Consistent marginals for the spin-(3/2, 1) Heisenberg chain with a field along z

Each cell n ∈ ℤ has spins aₙ and bₙ of lengths 3/2 and 1 (ħ = 1), and

H = Σₙ [aₙ·bₙ + bₙ·aₙ₊₁ − 3 (aᶻₙ + bᶻₙ)].

Bound the ground-state energy per cell, e, by requiring a cluster's density matrix to look translation invariant.

Gaps and percentages come from the printed, rounded numbers, unless stated otherwise.

On the consecutive sites b₁, a₂, b₂, a₃, b₃ (written b₁…b₃), sharing each term equally among its copies gives

K = (1/2) (a₂·b₂ + a₃·b₃ + b₁·a₂ + b₂·a₃) − (3/2) (aᶻ₂ + aᶻ₃) − bᶻ₁ − bᶻ₂ − bᶻ₃,

whose translates add up to H. The lowest sectors of K begin at −6.120 for total Sᶻ = 2 (53 states), −6.2581 for 3 (32) and −6.172 for 4 (15). So e ≥ −6.259 (bounds are verified and rounded outwards). Averaged over translations, the true state has the same reduced density matrix (marginal) on b₁a₂b₂ and b₂a₃b₃, and minimizing ⟨K⟩ under that condition raises the bound to −5.998. To see what matters, each row below requires one more operator to have the same mean on all its copies in the cluster. Each was picked for its gain and simplicity, from up to 13 tried at that step.

operator | copies' means in the previous optimal density matrix | e ≥ | part of the full gain so far | lost if only this row is dropped (from unrounded values)
bᶻₙ | 0.54, −0.29, 0.54 | −6.041 | 84% | 18%
(aᶻₙ)²(bᶻₙ)² | 0.66, 0.42 | −6.029 | 88% | 2%
bₙ·aₙ₊₁ | −1.17, −0.94 | −6.021 | 91% | 9%
aₙ·bₙ | −0.93, −1.16 | −6.006 | 97% | 3%
(bₙ·aₙ₊₁)² | 2.59, 2.85 | −6.002 | 98% | 2%

The multipliers of these conditions add terms that cancel between translates. Rounded, they give the certificate

K′ = 0.6 a₂·b₂ + 0.4 a₃·b₃ + 0.33 b₁·a₂ + 0.67 b₂·a₃ − 1.5 aᶻ₂ − 1.5 aᶻ₃ − 0.54 bᶻ₁ − 1.9 bᶻ₂ − 0.56 bᶻ₃ + 0.06 (aᶻ₂)²(bᶻ₂)² − 0.06 (aᶻ₃)²(bᶻ₃)² − 0.03 (b₁·a₂)² + 0.03 (b₂·a₃)².

The lowest sectors of K′ begin at −6.005 for total Sᶻ = 2, −6.001 for 3 and −5.883 for 4. So e ≥ −6.005. The last row's −6.002 uses the multipliers before rounding, and the full −5.998 uses all the conditions, in separate certificates.

Matrix-product states of bond dimension χ give e ≤ −5.881 (χ = 2), −5.916 (χ = 4), −5.923 (χ = 8) and −5.924 (χ = 32). The best product state found has −5.500, so the correlation energy is about 0.424. The table's three lower bounds impose no condition, equal means for the terms of H, and equal marginals. The gap from the third to −5.924 is given relative to the correlation energy.

best cluster tried of each length | states | no condition | terms of H | marginals | gap | time
b₁a₂b₂ | 36 | −6.210 | −6.210 | −6.210 | 67% | 0.3 s
a₁…b₂ | 144 | −7.112 | −6.054 | −6.046 | 29% | 0.1 s
b₁…b₃ | 432 | −6.259 | −6.011 | −5.998 | 17% | 0.5 s
a₁…b₃ | 1728 | −6.554 | −5.989 | −5.980 | 13% | 11 s

Hence −5.980 ≤ e ≤ −5.924. The lower bound comes from the marginals on a₁…b₃, by a separate certificate that is not printed. On a₁…b₃, operators outside H close 14% of the gap left at −5.989.

uncertified mean | optimum on 5 spins | on 6 | trial state
aₙ·bₙ | −1.061 | −1.197 | −1.075
bₙ·aₙ₊₁ | −1.061 | −1.198 | −1.075
aᶻₙ | 1.055 | 1.051 | 1.076
bᶻₙ | 0.236 | 0.144 | 0.182
(aᶻₙ)²(bᶻₙ)² | 0.657 | 0.679 | 0.691
(bₙ·aₙ₊₁)² | 2.830 | 3.086 | 2.892

The optimum has entropy 0.68 bits on b₁…b₃ but 1.71 on b₁a₂b₂, a drop that no translation-invariant state can have. On a₁…b₃ the drop is 1.3 bits.

With coefficient g on O = aᶻₙ + bᶻₙ, equal marginals within b₁…b₃ and freshly optimized trial states with χ ≤ 16 give:

g | e ≥ | e ≤ | product state | gap | ⟨O⟩ at the optimum | in the trial state
−0.75 | −4.286 | −4.236 | −3.375 | 5.8% | 0.466 | 0.500
−1.5 | −4.656 | −4.611 | −3.812 | 5.6% | 0.532 | 0.500
−3 | −5.998 | −5.923 | −5.500 | 18% | 1.291 | 1.258
−4.5 | −8.444 | −8.396 | −8.313 | 58% | 2.113 | 2.043
−6 | −12.000001 | −11.999999 | −12.000000 | too little correlation energy | 2.500 | 2.500